Temple's inequality for Rydberg atoms with blockade on a wheel with seven spokes

The bonds ⟨ij⟩ are 1–2, 1–7, 1–8, 2–3, 2–8, 3–4, 3–8, 4–5, 4–8, 5–6, 5–8, 6–7, 6–8, 7–8. Each atom is 0 or 1 (excited, at energy δ), and bonded atoms are never both excited. Each allowed flip has amplitude −g. Enclose the lowest eigenvalue E₀ for
  (a) g = 1 on site 8 and 2 elsewhere; δ = −1 on site 8 and 4 elsewhere
  (b) g = 1; δ = −6

Bounds on energies and overlaps are rounded outwards (lower ones down, upper ones up). Percentages come from the rounded numbers as printed.

(a) No off-diagonal element is positive, so by Perron–Frobenius some ground state is nonnegative and has every symmetry. Up to the site permutations (1 2 3 4 5 6 7) and (1 2)(3 7)(4 6), the amplitudes (with their weights) are ψ₁ on 00000000 (1), ψ₂ on 10000000 (7), ψ₃ on 00000001 (1), ψ₄ on 10100000 (7), ψ₅ on 10010000 (7), ψ₆ on 10101000 (7). The weight w counts the configurations that share an amplitude. H is symmetric for the squared norm Σ wψ², and ⟨H⟩ = Σ wψ(Hψ)/Σ wψ². On the amplitudes, H acts as
  (Hψ)₁ = −14ψ₂ − ψ₃
  (Hψ)₂ = −2ψ₁ + 4ψ₂ − 4ψ₄ − 4ψ₅
  (Hψ)₃ = −ψ₁ − ψ₃
  (Hψ)₄ = −4ψ₂ + 8ψ₄ − 4ψ₆
  (Hψ)₅ = −4ψ₂ + 8ψ₅ − 2ψ₆
  (Hψ)₆ = −4ψ₄ − 2ψ₅ + 12ψ₆

Delete row and column 1. What is left maps (3, 1, 2, 2, 1) to (−4, −1, 0, 2, 0), so none of its levels is below the smallest entry-by-entry ratio of the second vector to the first (Barta). By interlacing, the second level of these equations is at least β = −4/3. Then ⟨(H − E₀)(H − β)⟩ ≥ 0 gives E₀ ≥ ⟨H⟩ − σ²/(β − ⟨H⟩), for a state of variance σ² with ⟨H⟩ < β (Temple), while E₀ ≤ ⟨H⟩.

ψ = (4, 1, 1, 0, 0, 0) has Hψ = (−15, −4, −5, −4, −4, 0), and
  ⟨ψ|ψ⟩ = 16 + 7 + 1 = 24
  ⟨ψ|Hψ⟩ = −60 − 28 − 5 = −93
  ⟨Hψ|Hψ⟩ = 225 + 112 + 25 + 112 + 112 = 586
So ⟨H⟩ = −93/24 = −31/8 = −3.875 and σ² = 586/24 − (93/24)² ≈ 9.4010. In terms of the three sums, Temple's bound is (β⟨ψ|Hψ⟩ − ⟨Hψ|Hψ⟩)/(β⟨ψ|ψ⟩ − ⟨ψ|Hψ⟩), so E₀ ≥ [−(4/3)·(−93) − 586]/[−(4/3)·24 + 93] = −462/61 ≥ −7.5738.

ψ = (15, 5, 4, 2, 2, 1) has Hψ = (−74, −26, −19, −8, −6, 0), and
  ⟨ψ|ψ⟩ = 225 + 175 + 16 + 28 + 28 + 7 = 479
  ⟨ψ|Hψ⟩ = −1110 − 910 − 76 − 112 − 84 = −2292
  ⟨Hψ|Hψ⟩ = 5476 + 4732 + 361 + 448 + 252 = 11269
So ⟨H⟩ = −2292/479 ≤ −4.7849 and σ² = 11269/479 − (2292/479)² ≈ 0.6302. Then E₀ ≥ [−(4/3)·(−2292) − 11269]/[−(4/3)·479 + 2292] ≥ −4.9676. This state's squared overlap with the ground state is at least (β − ⟨H⟩)/(β − E₀) (Eckart), and so by the lower bound at least 0.949.

Hence −4.9676 ≤ E₀ ≤ −4.7849, a gap of 4.8% of the trial energy's depth below the best unsymmetrized configuration (at −1). Numerically (uncertified) E₀ ≈ −4.8381, so the lower bound has 71% of the slack.

(b) Now
  (Hψ)₁ = −7ψ₂ − ψ₃
  (Hψ)₂ = −ψ₁ − 6ψ₂ − 2ψ₄ − 2ψ₅
  (Hψ)₃ = −ψ₁ − 6ψ₃
  (Hψ)₄ = −2ψ₂ − 12ψ₄ − 2ψ₆
  (Hψ)₅ = −2ψ₂ − 12ψ₅ − ψ₆
  (Hψ)₆ = −2ψ₄ − ψ₅ − 18ψ₆

Delete row and column 6. What is left maps (2, 2, 1, 3, 3) to (−15, −26, −8, −40, −40), so β = −40/3.

ψ = (0, 0, 0, 1, 1, 4) has Hψ = (0, −4, 0, −20, −16, −75), and
  ⟨ψ|ψ⟩ = 7 + 7 + 112 = 126
  ⟨ψ|Hψ⟩ = −140 − 112 − 2100 = −2352
  ⟨Hψ|Hψ⟩ = 112 + 2800 + 1792 + 39375 = 44079
So ⟨H⟩ = −2352/126 = −56/3 ≤ −18.6666 and σ² = 44079/126 − (2352/126)² ≈ 1.3889. Then E₀ ≥ [−(40/3)·(−2352) − 44079]/[−(40/3)·126 + 2352] = −1817/96 ≥ −18.9271.

ψ = (0, 1, 0, 4, 2, 12) has Hψ = (−7, −18, 0, −74, −38, −226), and
  ⟨ψ|ψ⟩ = 7 + 112 + 28 + 1008 = 1155
  ⟨ψ|Hψ⟩ = −126 − 2072 − 532 − 18984 = −21714
  ⟨Hψ|Hψ⟩ = 49 + 2268 + 38332 + 10108 + 357532 = 408289
So ⟨H⟩ = −21714/1155 = −94/5 = −18.8 and σ² = 408289/1155 − (21714/1155)² ≈ 0.0570. Then E₀ ≥ [−(40/3)·(−21714) − 408289]/[−(40/3)·1155 + 21714] ≥ −18.8105. This state's squared overlap with the ground state is at least 0.998.

Hence −18.8105 ≤ E₀ ≤ −18.8, a gap of 1.3% of the trial energy's depth below the best unsymmetrized configuration (at −18). Numerically E₀ ≈ −18.8040, so the lower bound has 62% of the slack.